Consistent marginals for the spin-½ Heisenberg diamond chain

Each cell n ∈ ℤ has spins aₙ, bₙ and cₙ of length ½ (ħ = 1), and

H = Σₙ [aₙ·bₙ + aₙ·cₙ + bₙ·aₙ₊₁ + cₙ·aₙ₊₁ + 0.5 bₙ·cₙ].

Bound the ground-state energy per cell, e, by requiring a cluster's density matrix to look translation invariant.

Gaps and percentages come from the printed, rounded numbers, unless stated otherwise.

On the consecutive sites b₁, c₁, a₂, b₂, c₂, a₃, b₃ (written b₁…b₃), sharing each term equally among its copies gives

K = (1/2) (a₂·b₂ + a₃·b₃ + b₁·a₂ + b₂·a₃ + c₁·a₂ + c₂·a₃) + a₂·c₂ + (1/4) (b₁·c₁ + b₂·c₂),

whose translates add up to H. The sectors of K begin at −1.526 for total spin ½ (14 multiplets), −1.451 for 3/2 (14), −0.583 for 5/2 (6) and 1.125 for 7/2 (1). So e ≥ −1.526 (bounds are verified and rounded outwards). Averaged over translations, the true state has the same reduced density matrix (marginal) on b₁…b₂ and b₂…b₃, and minimizing ⟨K⟩ under that condition raises the bound to −1.360. To see what matters, each row below requires one more operator to have the same mean on all its copies in the cluster. Each was picked for its gain and simplicity, from up to 13 tried at that step.

operator | copies' means in the previous optimal density matrix | e ≥ | part of the full gain so far | lost if only this row is dropped (from unrounded values)
bₙ·aₙ₊₁ | 0.00, −0.49 | −1.448 | 47% | 42%
aₙ·bₙ | −0.27, −0.57 | −1.417 | 66% | 48%
cₙ·aₙ₊₁ | −0.13, −0.45 | −1.373 | 92% | 33%
cₙ·bₙ₊₁ | 0.248, 0.222 | −1.367 | 96% | 4%
bₙ·bₙ₊₁ | 0.248, 0.223 | −1.361 | 99% | 4%

The multipliers of these conditions add terms that cancel between translates. Rounded, they give the certificate

K′ = a₂·b₂ + a₂·c₂ + b₁·a₂ + c₁·a₂ + 0.25 b₁·c₁ + 0.25 b₂·c₂ + 0.25 c₁·b₂ − 0.25 c₂·b₃ + 0.25 b₁·b₂ − 0.25 b₂·b₃.

The cluster also holds a₃, which this operator leaves free but the sectors count. The sectors of K′ begin at −1.300 for total spin ½, −1.3642 for 3/2, −1.3642 for 5/2 and 1.125 for 7/2. The lowest is a root of 1024λ⁴ − 896λ³ − 1824λ² + 1592λ − 255. So e ≥ −1.365. The last row's −1.361 uses the multipliers before rounding, and the full −1.360 uses all the conditions, in separate certificates.

Matrix-product states of bond dimension χ give e ≤ −1.224 (χ = 2), −1.3287 (χ = 4) and −1.3290 (χ = 8 to 32). The best product state found has −0.8750, so the correlation energy is about 0.4540. The table's three lower bounds impose no condition, equal means for the terms of H, and equal marginals. The gap from the third to −1.3290 is given relative to the correlation energy.

best cluster tried of each length | states | no condition | terms of H | marginals | gap | time
a₁…a₂ | 16 | −1.875 | −1.875 | −1.875 | 120% | 0.04 s
b₁…c₂ | 32 | −1.375 | −1.375 | −1.375 | 10% | 0.03 s
a₁…c₂ | 64 | −1.625 | −1.375 | −1.375 | 10% | 0.08 s
b₁…b₃ | 128 | −1.526 | −1.373 | −1.360 | 6.8% | 0.03 s
b₁…c₃ | 256 | −1.354 | −1.352 | −1.351 | 4.8% | 0.07 s
a₁…c₃ | 512 | −1.465 | −1.351 | −1.3376 | 1.9% | 0.2 s
b₁…b₄ | 1024 | −1.417 | −1.350 | −1.3326 | 0.79% | 0.3 s
b₁…c₄ | 2048 | −1.346 | −1.342 | −1.3312 | 0.48% | 1 s
a₁…c₄ | 4096 | −1.416 | −1.342 | −1.3311 | 0.46% | 9 s

Hence −1.3311 ≤ e ≤ −1.3290. The lower bound comes from the marginals on a₁…c₄, by a separate certificate that is not printed. On a₁…c₄, operators outside H close 84% of the gap left at −1.342.

uncertified mean | optimum on 7 spins | on 12 | trial state
aₙ·bₙ | −0.361 | −0.364 | −0.364
aₙ·cₙ | −0.370 | −0.364 | −0.364
bₙ·aₙ₊₁ | −0.381 | −0.364 | −0.364
cₙ·aₙ₊₁ | −0.368 | −0.364 | −0.364
bₙ·cₙ | 0.243 | 0.250 | 0.250
cₙ·bₙ₊₁ | 0.229 | 0.217 | 0.214
bₙ·bₙ₊₁ | 0.230 | 0.217 | 0.214

With coefficient g on O = bₙ·cₙ, equal marginals within b₁…b₄ and freshly optimized trial states with χ ≤ 16 give:

g | e ≥ | e ≤ | product state | gap | ⟨O⟩ at the optimum | in the trial state
0.25 | −1.3951 | −1.3915 | −0.9375 | 0.79% | 0.250 | 0.250
0.5 | −1.3326 | −1.3290 | −0.8750 | 0.79% | 0.250 | 0.250
0.75 | −1.2702 | −1.2665 | −0.8125 | 0.81% | 0.249 | 0.250
1 | −1.250001 | −1.249999 | −0.750000 | 0.00040% | −0.250 | −0.250
1.5 | −1.375001 | −1.374999 | −0.708333 | 0.00030% | −0.250 | −0.250